Weighted Anderson clusters for the spin-(½, 1, ½) Heisenberg double comb

Each cell n ∈ ℤ has spins aₙ, bₙ and cₙ of lengths ½, 1 and ½ (ħ = 1), and

H = Σₙ [bₙ·bₙ₊₁ + 0.5 (aₙ·bₙ + bₙ·cₙ)].

Bound the ground-state energy per cell, e, by sharing each coupling among its copies in a finite cluster, equally and then optimally.

Gaps and percentage ranges come from the printed, rounded bounds, and the ranges are rounded outwards (lower ends down, upper ends up).

If the translates of K add up to H, then e is at least K's lowest level. All bounds are verified and rounded outwards. On the consecutive sites b₁, c₁, a₂, b₂ (written b₁…b₂), equal shares give

K = b₁·b₂ + (1/2) (a₂·b₂ + b₁·c₁).

For total spin 0, with b₁ + c₁ of length ½ or 3/2, the matrix is [[−7/3, √2/3], [√2/3, −7/6]]. The sectors of K begin at −2.5 for total spin 0 (2 multiplets), −2.156 for 1 (4), −0.819 for 2 (3) and 1.5 for 3 (1). So e ≥ −2.5.

On a₁…b₂, equal shares give

K = b₁·b₂ + (1/4) (a₁·b₁ + a₂·b₂) + (1/2) b₁·c₁.

The sectors of K begin at −2.3573 for total spin ½ (6 multiplets), −2.163 for 3/2 (7), −0.812 for 5/2 (4) and 1.5 for 7/2 (1). So e ≥ −2.358.

The lowest multiplet has ⟨a₁·b₁⟩ = −0.40 and ⟨a₂·b₂⟩ = −0.72. To first order, moving part of a positive coupling to a copy with a higher mean raises the level. Optimizing and rounding gives

K = b₁·b₂ + 0.5 a₁·b₁ + 0.5 b₁·c₁.

The sectors of K begin at −(2 + √7)/2 ≈ −2.323 for total spin ½, −(2 + √7)/2 ≈ −2.323 for 3/2, −0.866 for 5/2 and 1.5 for 7/2. So e ≥ −2.323. These shares leave a₂ out altogether.

Matrix-product states of bond dimension χ give e ≤ −1.840 (χ = 2), −1.873 (χ = 4), −1.887 (χ = 8), −1.890 (χ = 16), −1.891 (χ = 32) and −1.892 (χ = 48). For 10 of the 20 clusters tried, picked by their results, the table has the lower bound with equal shares, that level's total spin, and the bound with optimized shares. A gap is the distance to −1.892 as a fraction of |e| ≈ 1.892.

cluster | spins | states | equal shares | total spin | gap | optimized | gap | time
b₁…b₂ | 4 | 36 | −2.5 | 0 | 32% | −2.5 | 32% | 0.01 s
a₁…b₂ | 5 | 72 | −2.358 | ½ | 25% | −2.323 | 23% | 0.02 s
a₁…c₂ | 6 | 144 | −2.323 | 0 | 23% | −2.323 | 23% | 0.02 s
b₁…b₃ | 7 | 432 | −2.092 | 1 | 11% | −2 | 5.7% | 0.04 s
c₁…a₄ | 8 | 576 | −2.323 | degenerate | 23% | −2.323 | 23% | 0.02 s
a₁…b₃ | 8 | 864 | −2.082 | ½ | 10% | −2.00001 | 5.7% | 0.2 s
b₁…c₃ | 8 | 864 | −2.082 | ½ | 10% | −2.00001 | 5.7% | 0.2 s
a₁…c₃ | 9 | 1728 | −2.074 | 0 | 9.6% | −2.00001 | 5.7% | 0.2 s
b₁…b₄ | 10 | 5184 | −2.053 | 0 | 8.5% | −1.986 | 5.0% | 0.4 s
a₁…b₄ | 11 | 10368 | −2.026 | ½ | 7.1% | −1.975 | 4.4% | 0.8 s

So −1.975 ≤ e ≤ −1.892. The lower bound comes from the row a₁…b₄, whose shares are listed below. Optimized, b₁…b₃ already beats the −2.026 of eleven spins with equal shares. The cluster c₁…a₄, which cuts b₁·b₂, b₁·c₁ on the left and b₃·b₄, a₄·b₄ on the right, leaves an optimized gap of 0.431, which is 4.0 times the 0.10801 of a₁…b₃, which cuts b₀·b₁ on the left and b₃·b₄, b₃·c₃ on the right. On b₁…b₃ optimizing gains 0.092. With the rest kept equal, reweighting bₙ·bₙ₊₁ alone recovers under 0.1% of the unrounded gain; aₙ·bₙ and bₙ·cₙ alone, over 99.9%.

On a₁…b₄, the rounded shares below, listed from left to right, prove e ≥ −1.975. At the optimum, some state of the lowest level gives all copies of a term one mean. The means are uncertified.

term | copies' means at equal shares | new shares | common mean at the optimum | trial state
bₙ·bₙ₊₁ | −1.41, −1.18, −1.48 | 0.3, 0.48, 0.22 | −1.330 | −1.244
aₙ·bₙ | −0.69, −0.60, −0.54, −0.81 | 0.06, 0.23, 0.2, 0.01 | −0.642 | −0.648
bₙ·cₙ | −0.78, −0.65, −0.61 | 0.06, 0.24, 0.2 | −0.647 | −0.648

The classical energy is −1.5, so fluctuations deepen it by 26.1 to 31.7%. Linear spin-wave theory gives −1.8754, above [−1.975, −1.892].

With coupling J on aₙ·bₙ and bₙ·cₙ, the cluster a₁…b₂ has these rounded best shares. The upper bounds use χ ≤ 16.

J | equal-share bound | shares of aₙ·bₙ | e ≥ | e ≤
0.25 | −2.097 | 0.25, 0 | −2.088 | −1.594
0.75 | −2.702 | 0.75, 0 | −2.641 | −2.234
1 | −3.083 | 1, 0 | −3 | −2.612
1.5 | −3.901 | 1.5, 0 | −3.793 | −3.447